A Jastrow factor for the transverse-field Ising model on an open chain of eight sites

Each site has a spin ½ with Pauli matrices X, Y, Z, and a string is a product of these. Enclose the lowest eigenvalue E₀ of
  (a) H = −3Z₁Z₂ − Z₂Z₃ − 2Z₃Z₄ − 2Z₄Z₅ − Z₅Z₆ − Z₆Z₇ − 3Z₇Z₈ − 3X₁ − 2X₂ − 2X₃ − 3X₄ − 3X₅ − 2X₆ − 2X₇ − 3X₈
  (b) H = −2Z₁Z₂ − 3Z₂Z₃ − 3Z₃Z₄ − 2Z₄Z₅ − 3Z₅Z₆ − 3Z₆Z₇ − 2Z₇Z₈ − 2X₁ − 5X₂ − 5X₃ − 2X₄ − X₅ − 5X₆ − X₇ − X₈

Bounds are rounded outwards (lower ones down, upper ones up). Percentages come from the rounded numbers as printed.

(a) Call a bond broken if its ZZ term is positive, and let ψ be the product of a factor x for each broken bond. No off-diagonal element of H is positive, so the least value of Hψ/ψ is a lower bound (Barta). Flipping a spin multiplies ψ by x for each of its bonds that breaks, and by 1/x for each that heals. Divide the size of each ZZ coupling into shares for its first and second site. Then Hψ/ψ is a sum over sites of a field term, the coefficient of X times those factors, and a bond term, the shares of the broken bonds minus those of the others. Each site can be minimized separately. Take
bond | x | shares of its two sites
1–2 | 3/5 | 7/4, 5/4
2–3 | 4/5 | 1/4, 3/4
3–4 | 2/3 | 1/2, 3/2
4–5 | 3/4 | 3/4, 5/4
5–6 | 3/4 | 1/2, 1/2
6–7 | 4/5 | 1/2, 1/2
7–8 | 3/5 | 5/4, 7/4
Each line names a site's bonds, and gives its field term plus its bond term for every pattern, in binary order with 1 for broken (00, 01, 10, 11 for two bonds):
  sites 1 (1–2) and 8 (7–8), x = (3/5), shares (7/4): −9/5 − 7/4, −5 + 7/4; least −71/20
  site 2 (1–2, 2–3), x = (3/5, 4/5), shares (5/4, 1/4): −24/25 − 3/2, −3/2 − 1, −8/3 + 1, −25/6 + 3/2; least −8/3
  site 3 (2–3, 3–4), x = (4/5, 2/3), shares (3/4, 1/2): −16/15 − 5/4, −12/5 − 1/4, −5/3 + 1/4, −15/4 + 5/4; least −53/20
  site 4 (3–4, 4–5), x = (2/3, 3/4), shares (3/2, 3/4): −3/2 − 9/4, −8/3 − 3/4, −27/8 + 3/4, −6 + 9/4; least −15/4
  site 5 (4–5, 5–6), x = (3/4, 3/4), shares (5/4, 1/2): −27/16 − 7/4, −3 − 3/4, −3 + 3/4, −16/3 + 7/4; least −15/4
  site 6 (5–6, 6–7), x = (3/4, 4/5), shares (1/2, 1/2): −6/5 − 1, −15/8, −32/15, −10/3 + 1; least −7/3
  site 7 (6–7, 7–8), x = (4/5, 3/5), shares (1/2, 5/4): −24/25 − 7/4, −8/3 + 3/4, −3/2 − 3/4, −25/6 + 7/4; least −271/100
So E₀ ≥ −71/20 − 8/3 − 53/20 − 15/4 − 15/4 − 7/3 − 271/100 − 71/20 = −24.96.

For an upper bound, take these blocks side by side (unnormalized, with Z = 1 on ↑):
  2|↑↑⟩ + |↑↓⟩ + |↓↑⟩ + 2|↓↓⟩ on sites 1 and 2, with ⟨X₁⟩ = ⟨X₂⟩ = 4/5, ⟨Z₂⟩ = 0, ⟨Z₁Z₂⟩ = 3/5
  6|↑↑↑⟩ + 4|↑↑↓⟩ + 3|↑↓↑⟩ + 4|↑↓↓⟩ + 4|↓↑↑⟩ + 3|↓↑↓⟩ + 4|↓↓↑⟩ + 6|↓↓↓⟩ on sites 3, 4 and 5, with ⟨X₃⟩ = ⟨X₅⟩ = 72/77, ⟨Z₃⟩ = ⟨Z₅⟩ = 0, ⟨X₄⟩ = 68/77, ⟨Z₃Z₄⟩ = ⟨Z₄Z₅⟩ = 27/77
  4|↑↑↑⟩ + 2|↑↑↓⟩ + 2|↑↓↑⟩ + 3|↑↓↓⟩ + 3|↓↑↑⟩ + 2|↓↑↓⟩ + 2|↓↓↑⟩ + 4|↓↓↓⟩ on sites 6, 7 and 8, with ⟨X₆⟩ = 32/33, ⟨Z₆⟩ = 0, ⟨X₇⟩ = ⟨X₈⟩ = 28/33, ⟨Z₆Z₇⟩ = 7/33, ⟨Z₇Z₈⟩ = 17/33
A term's mean is the product of its parts' means in the blocks. This gives ⟨H⟩ = −3·(3/5) − 2·(27/77) − 2·(27/77) − 7/33 − 3·(17/33) − 3·(4/5) − 2·(4/5) − 2·(72/77) − 3·(68/77) − 3·(72/77) − 2·(32/33) − 2·(28/33) − 3·(28/33) = −337/15 ≤ −22.4666.

Hence −24.96 ≤ E₀ ≤ −22.4666, a gap of 11% of the trial energy's depth below the spectrum's mean (at 0). Numerically (uncertified) E₀ ≈ −22.7978, so the lower bound has 87% of the slack.

(b) Take
bond | x | shares of its two sites
1–2 | 3/4 | 3/4, 5/4
2–3 | 3/4 | 7/4, 5/4
3–4 | 2/3 | 5/2, 1/2
4–5 | 3/5 | 3/2, 1/2
5–6 | 3/5 | 3/4, 9/4
6–7 | 3/4 | 11/4, 1/4
7–8 | 1/2 | 5/4, 3/4
The site terms are
  site 1 (1–2), x = (3/4), shares (3/4): −3/2 − 3/4, −8/3 + 3/4; least −9/4
  site 2 (1–2, 2–3), x = (3/4, 3/4), shares (5/4, 7/4): −45/16 − 3, −5 + 1/2, −5 − 1/2, −80/9 + 3; least −53/9
  site 3 (2–3, 3–4), x = (3/4, 2/3), shares (5/4, 5/2): −5/2 − 15/4, −45/8 + 5/4, −40/9 − 5/4, −10 + 15/4; least −25/4
  site 4 (3–4, 4–5), x = (2/3, 3/5), shares (1/2, 3/2): −4/5 − 2, −20/9 + 1, −9/5 − 1, −5 + 2; least −3
  site 5 (4–5, 5–6), x = (3/5, 3/5), shares (1/2, 3/4): −9/25 − 5/4, −1 + 1/4, −1 − 1/4, −25/9 + 5/4; least −161/100
  site 6 (5–6, 6–7), x = (3/5, 3/4), shares (9/4, 11/4): −9/4 − 5, −4 + 1/2, −25/4 − 1/2, −100/9 + 5; least −29/4
  site 7 (6–7, 7–8), x = (3/4, 1/2), shares (1/4, 5/4): −3/8 − 3/2, −3/2 + 1, −2/3 − 1, −8/3 + 3/2; least −15/8
  site 8 (7–8), x = (1/2), shares (3/4): −1/2 − 3/4, −2 + 3/4; least −5/4
So E₀ ≥ −9/4 − 53/9 − 25/4 − 3 − 161/100 − 29/4 − 15/8 − 5/4 ≥ −29.3739.

For an upper bound, take these blocks side by side:
  2|↑⟩ + 3|↓⟩ on site 1, with ⟨X₁⟩ = 12/13, ⟨Z₁⟩ = −5/13
  2|↑↑↑⟩ + 3|↑↑↓⟩ + |↑↓↑⟩ + 4|↑↓↓⟩ + 2|↓↑↑⟩ + 3|↓↑↓⟩ + 2|↓↓↑⟩ + 7|↓↓↓⟩ on sites 2, 3 and 4, with ⟨X₂⟩ = 43/48, ⟨Z₂⟩ = −3/8, ⟨X₃⟩ = 13/16, ⟨X₄⟩ = 5/8, ⟨Z₄⟩ = −35/48, ⟨Z₂Z₃⟩ = 3/8, ⟨Z₃Z₄⟩ = 25/48
  |↑↑↓⟩ + |↑↓↓⟩ + |↓↑↑⟩ + 3|↓↑↓⟩ + |↓↓↑⟩ + 7|↓↓↓⟩ on sites 5, 6 and 7, with ⟨X₅⟩ = ⟨X₇⟩ = 10/31, ⟨Z₅⟩ = ⟨Z₇⟩ = −29/31, ⟨X₆⟩ = 23/31, ⟨Z₅Z₆⟩ = ⟨Z₆Z₇⟩ = 20/31
  |↑⟩ + 4|↓⟩ on site 8, with ⟨X₈⟩ = 8/17, ⟨Z₈⟩ = −15/17
This gives ⟨H⟩ = −2·(−5/13)·(−3/8) − 3·(3/8) − 3·(25/48) − 2·(−35/48)·(−29/31) − 3·(20/31) − 3·(20/31) − 2·(−29/31)·(−15/17) − 2·(12/13) − 5·(43/48) − 5·(13/16) − 2·(5/8) − 10/31 − 5·(23/31) − 10/31 − 8/17 ≤ −26.3252.

Hence −29.3739 ≤ E₀ ≤ −26.3252, a gap of 12% of the trial energy's depth below the spectrum's mean (at 0). Numerically E₀ ≈ −26.8760, so the lower bound has 82% of the slack.